Stability against breakup of an exciton on a neutral double donor with hole mass 2 and electron masses 1.5, 1 and 1

Five point charges move in continuous three-dimensional space, with H = Σ pᵢ²/2mᵢ + Σᵢ<ⱼ qᵢqⱼ/rᵢⱼ and ħ = 1. Particles 1 to 5 have charges +2, +1, −1, −1, −1 and masses ∞, 2, 1.5, 1, 1. E is the bottom of the spectrum, with identical particles symmetric in space. Labels such as 13 name groups of particles. Is there a bound state, and by how much?

All bounds are rounded outwards (lower ones down, upper ones up), with T and the required −V rounded up. Percentages come from the printed numbers and, except the first trial function's, are rounded down.

By the HVZ theorem the continuum starts at the lowest breakup into two fragments. A trial energy proves binding only against lower bounds on those. A fragment with no attraction counts as 0, and a pair with attraction −g/r and ν = 1/mᵢ + 1/mⱼ has −g²/(2ν). Triples are bounded below by a verified local energy (Barta) or by their pairs, and quadruples by a splitting into triples. Upper bounds come from Gaussians or from their own breakups. Rounded outwards:
13: g = 2, ν = 2/3, energy −3
14, 15: g = 2, ν = 1, energy −2
23: g = 1, ν = 7/6, energy [−0.4286, −0.4285]
24, 25: g = 1, ν = 1.5, energy [−0.3334, −0.3333]
123: [−3.0054, −3.0000], not shown to be below its pair 13
124, 125: [−2.0039, −2.0000], not shown to be below its pair 14
134, 135: [−3.7259, −3.7166], at least 23% below its pair 13
145: [−2.9118, −2.9037], at least 45% below its pair 14
234, 235: [−0.4294, −0.4285], not shown to be below its pair 23
245: [−0.3505, −0.3483], at least 4.4% below its pair 24
1234, 1235: [−3.7610, −3.7166]
1245: [−2.9494, −2.9037]
1345: [−3.8858, −3.7702]
2345: [−0.5491, −0.4285]

The breakups, up to symmetry, are:
fragments | their charges | energy
134 + 25 | 0, 0 | [−4.0593, −4.0499]
1345 + 2 | −1, +1 | [−3.8858, −3.7702]
1234 + 5 | +1, −1 | [−3.7610, −3.7166]
245 + 13 | −1, +1 | [−3.3505, −3.3483]
145 + 23 | 0, 0 | [−3.3404, −3.3322]
123 + 45 | +2, −2 | [−3.0054, −3.0000]
1245 + 3 | +1, −1 | [−2.9494, −2.9037]
234 + 15 | −1, +1 | [−2.4294, −2.4285]
124 + 35 | +2, −2 | [−2.0039, −2.0000]
2345 + 1 | −2, +2 | [−0.5491, −0.4285]
345 + 12 | −3, +3 | 0
The lowest is 134 + 25.

A first trial function is exp(−Σ aᵢⱼrᵢⱼ²), with a₁₃ = 2.4, a₁₄ = a₁₅ = 0.18, a₂₃ = 0.020, a₂₄ = a₂₅ = 0.043 and the rest zero. Its kinetic energy is (3/2)Σaν ≈ (3/2)(2.4 × 2/3 + 2 × 0.18 × 1 + 0.020 × 7/6 + 2 × 0.043 × 1.5) ≈ 3.17. Each ⟨1/r⟩ is √(8/(πΩ)), where Ω is the pair's resistance in a network of conductances aᵢⱼ: Ω₁₂ = 11.20, Ω₁₃ = 0.4140, Ω₁₄ = Ω₁₅ = 4.901, Ω₂₃ = 11.43, Ω₂₄ = Ω₂₅ = 11.78, Ω₃₄ = Ω₃₅ = 5.279, Ω₄₅ = 8.969. The potential energy is 2 × 0.4768 − 2 × 2.480 − 4 × 0.7208 − 0.4720 − 2 × 0.4649 + 2 × 0.6945 + 0.5328 ≈ −6.37. The total, about −3.20, is 21% short of −4.0593.

Sums of such Gaussians, symmetrized and with every aᵢⱼ locally optimized as a random search adds terms, under a growing cap on their widths, give in ball arithmetic the upper bounds U. Margins are relative, and rounded down.
Gaussians | U | margin below −4.0593 | below −4.0499 (no proof) | seconds
1 | −3.35 | −17.5% | −17.3% | 0.03
4 | −3.95 | −2.70% | −2.47% | 0.1
12 | −4.08 | 0.509% | 0.743% | 0.6
35 | −4.1410 | 2.01% | 2.24% | 1.8
100 | −4.1545 | 2.34% | 2.58% | 5.2
300 | −4.1570 | 2.40% | 2.64% | 29

U first passes −4.0593 with 12 Gaussians. The system is bound, by at least 0.0977. A separate splitting of H into triples gives E ≥ −4.753, so the binding energy is at most 0.704.

In the last trial state (⟨1/r⟩ is rounded so as to raise the energy, and ⟨r⟩ is uncertified):
pairs | qᵢqⱼ | ⟨1/r⟩ | ⟨r⟩ | ⟨r⟩ of the pair alone
12 | +2 | 0.54418 | 2.26 | –
13 | −2 | 2.7080 | 0.577 | 0.500
14, 15 | −2 | 1.1344 | 1.51 | 0.750
23 | −1 | 0.55526 | 2.31 | 1.75
24, 25 | −1 | 0.60868 | 2.31 | 2.25
34, 35 | +1 | 0.86816 | 1.69 | –
45 | +1 | 0.58777 | 2.31 | –
Its potential energy is thus V ≤ −8.3137, and its kinetic energy is found to be T ≤ 0.30786/m₂ + 3.7329/m₃ + 0.75727/m₄ + 0.75727/m₅. For other masses the same state, best dilated, gives E ≤ −V²/(4T). That proves binding if it's below each breakup whose fragments don't have opposite charges, since a 1/r tail binds any that do. For a fragment of three or more, lighter particles keep the lower bound, and ones f times as heavy at worst multiply it by f. For example:
change | T | E ≤ | those breakups ≥ | verdict
m₂ × 0.8 | 4.1956 | −4.118 | −4.034 (134 + 25) | bound
m₂ × 1.25 | 4.1263 | −4.187 | −4.084 (134 + 25) | bound
m₃ × 0.8 | 4.7793 | −3.615 | −4.060 (134 + 25) | undecided
m₃ × 1.25 | 3.6594 | −4.721 | −4.991 (134 + 25) | undecided
m₄ × 0.8 | 4.3464 | −3.975 | −4.060 (134 + 25) | undecided
m₄ × 1.25 | 4.0057 | −4.313 | −4.991 (134 + 25) | undecided
m₄ and m₅ × 0.8 | 4.5358 | −3.809 | −4.012 (134 + 25) | undecided
m₄ and m₅ × 1.25 | 3.8542 | −4.483 | −5.042 (134 + 25) | undecided
At the original masses it's enough that −V ≥ 8.2159 > √(4 × 4.1571 × 4.0593). The repulsions add up to at most 3.413 and can only raise thresholds, so they could all be 2.8% stronger.